A sum of squares for a Heisenberg magnet on a graph of five sites and eight bonds

Site i has spin sᵢ and spin vector Sᵢ (ħ = 1). Enclose the lowest eigenvalue E₀ of
  (a) H = S₁·S₂ + S₁·S₃ + S₂·S₃ + S₂·S₄ + S₂·S₅ + S₃·S₄ + S₃·S₅ + S₄·S₅, with all spins 1/2
  (b) H = S₁·S₂ + S₁·S₃ + 2S₂·S₃ + 2S₂·S₄ + 2S₂·S₅ + 2S₃·S₄ + 2S₃·S₅ + S₄·S₅, with all spins 1/2

Bounds are rounded outwards (lower ones down, upper ones up). Percentages come from the rounded numbers as printed.

(a) The aim is to write the energy as a constant plus squares A†A, whose means cannot be negative. Write [i j] for 4Sᵢ·Sⱼ. For spins ½, [i j]² = 3 − 2[i j] and [i j][j k] + [j k][i j] = 2[i k]. H is unchanged by the site permutations (2 3) and (4 5). Average the ground state over the group that these generate, and write ≃ between operators that then have equal means. Let K = 4H ≃ 2[1 2] + [2 3] + 4[2 4] + [4 5], and take
  A₁ = 1 − [1 2] − [1 3] − 3[1 4] − 2[1 5] + 2[4 5]
    A₁² = 58 − 4[1 2] − 4[1 3] − 32[1 4] − 24[1 5] + 8[4 5] + 2[2 3] + 6[2 4] + 4[2 5] − 4[1 2][4 5] + 6[3 4] + 4[3 5] − 4[1 3][4 5] ≃ 58 − 8[1 2] − 56[1 4] + 8[4 5] + 2[2 3] + 20[2 4] − 8[1 2][4 5]
  A₂ = 11 + 3[1 2] − [1 3] + 3[2 4] + 3[2 5] + 2[4 5]
    A₂² = 217 + 48[1 2] − 24[1 3] + 60[2 4] + 60[2 5] + 54[4 5] − 6[2 3] + 18[1 4] + 18[1 5] + 12[1 2][4 5] − 6[1 3][2 4] − 6[1 3][2 5] − 4[1 3][4 5] ≃ 217 + 24[1 2] + 120[2 4] + 54[4 5] − 6[2 3] + 36[1 4] + 8[1 2][4 5] − 12[1 2][3 4]
  A₃ = 13 + [1 2] + 4[1 3] + 5[2 3] + 3[3 4] + 3[3 5]
    A₃² = 349 + 64[1 2] + 82[1 3] + 88[2 3] + 60[3 4] + 60[3 5] + 6[1 2][3 4] + 6[1 2][3 5] + 24[1 4] + 24[1 5] + 30[2 4] + 30[2 5] + 18[4 5] ≃ 349 + 146[1 2] + 88[2 3] + 180[2 4] + 12[1 2][3 4] + 48[1 4] + 18[4 5]
Let W = A₁² + A₂² + A₃², and compare it with the energy term by term:
operator | coefficient in W | in 80K
[1 2] | −8 + 24 + 146 = 162 | 160
[2 3] | 2 − 6 + 88 = 84 | 80
[2 4] | 20 + 120 + 180 = 320 | 320
[4 5] | 8 + 54 + 18 = 80 | 80
[1 4] | −56 + 36 + 48 = 28 | 0
[1 2][4 5] | −8 + 8 = 0 | 0
[1 2][3 4] | −12 + 12 = 0 | 0
1 | 58 + 217 + 349 = 624 | 0
So 80K ≃ W − 624 − 2[1 2] − 4[2 3] − 28[1 4]. As ⟨W⟩ ≥ 0 and each bracket is −3 or 1, 4E₀ ≥ (−624 − 2 − 4 − 28)/80 = −8.225.

For an upper bound, take the state with
  S₁ + S₄ + S₅ (spin 3/2) and S₂ + S₃ (spin 1) coupled to spin 1/2 up, with scalar product −5/2 and ⟨S₁ᶻ⟩ = ⟨S₄ᶻ⟩ = ⟨S₅ᶻ⟩ = 5/18, ⟨S₂ᶻ⟩ = ⟨S₃ᶻ⟩ = −1/6
In a group of sites at its largest spin p, Sᵢ acts as sᵢ/p times the group's spin, and an inner bond gives sᵢsⱼ. The moments follow from a rule: if spins p and q are coupled to total spin S with Sᶻ = S, the first has the mean z component [S(S+1) + p(p+1) − q(q+1)]/(2S + 2). This gives ⟨H⟩ = −5/12 − 5/12 + 1/4 − 5/12 − 5/12 − 5/12 − 5/12 + 1/4 = −2.

Hence −2.0563 ≤ E₀ ≤ −2, a gap of 2.8% of the trial energy's depth below the spectrum's mean (at 0). Numerically (uncertified) E₀ ≈ −2.0000, so the lower bound has all of the slack.

(b) Average as before. Let K = 4H ≃ 2[1 2] + 2[2 3] + 8[2 4] + [4 5], and take
  A₁ = 6 + [1 2] + 3[2 3] + 2[2 4] + 2[2 5]
    A₁² = 90 + 10[1 2] + 18[2 3] + 16[2 4] + 16[2 5] + 6[1 3] + 4[1 4] + 4[1 5] + 12[3 4] + 12[3 5] + 8[4 5] ≃ 90 + 16[1 2] + 18[2 3] + 56[2 4] + 8[1 4] + 8[4 5]
  A₂ = 3 − [1 2] − [1 3] − 5[1 4] − [1 5]
    A₂² = 93 − 8[1 2] − 8[1 3] − 80[1 4] − 8[1 5] + 2[2 3] + 10[2 4] + 2[2 5] + 10[3 4] + 2[3 5] + 10[4 5] ≃ 93 − 16[1 2] − 88[1 4] + 2[2 3] + 24[2 4] + 10[4 5]
Let W = 11A₁² + A₂²:
operator | in W | in 80K
[1 2] | 11·16 − 16 = 160 | 160
[2 3] | 11·18 + 2 = 200 | 160
[2 4] | 11·56 + 24 = 640 | 640
[4 5] | 11·8 + 10 = 98 | 80
[1 4] | 11·8 − 88 = 0 | 0
1 | 11·90 + 93 = 1083 | 0
So 80K ≃ W − 1083 − 40[2 3] − 18[4 5]. Thus 4E₀ ≥ (−1083 − 40 − 18)/80 = −14.2625.

For an upper bound, take −a + 2b − c, where a = (1,2)(3,4), b = (2,4)(3,5), c = (1,3)(2,5) are products of singlets (↑↓ − ↓↑)/√2, with the free spin up. Between two of them, Sᵢ·Sⱼ is −3/4 or 3/4 times the overlap if their bonds link i to j in an odd or even number of steps, and otherwise 0. So
  ⟨a|H|a⟩ = (3/4)(−1 − 2) = −9/4
  ⟨a|b⟩ = −1/4, ⟨a|H|b⟩ = (−3/16)(−1 − 1 + 2 − 2 − 2 − 2 − 2 + 1) = 21/16
  ⟨a|c⟩ = 1/4, ⟨a|H|c⟩ = (3/16)(−1 − 1 + 2 − 2 − 2 − 2 − 2 + 1) = −21/16
  ⟨b|H|b⟩ = (3/4)(−2 − 2) = −3
  ⟨b|c⟩ = −1/4, ⟨b|H|c⟩ = (−3/16)(−1 − 1 + 2 − 2 − 2 − 2 − 2 + 1) = 21/16
  ⟨c|H|c⟩ = (3/4)(−1 − 2) = −9/4
and ⟨H⟩ = [−9/4 − 4·(21/16) + 2·(−21/16) + 4·(−3) − 4·(21/16) − 9/4]/[1 − 4·(−1/4) + 2·(1/4) + 4 − 4·(−1/4) + 1] = −237/68 ≤ −3.4852.

Hence −3.5657 ≤ E₀ ≤ −3.4852, a gap of 2.3% of the trial energy's depth below the spectrum's mean (at 0). Numerically E₀ ≈ −3.5308, so the upper bound has 57% of the slack.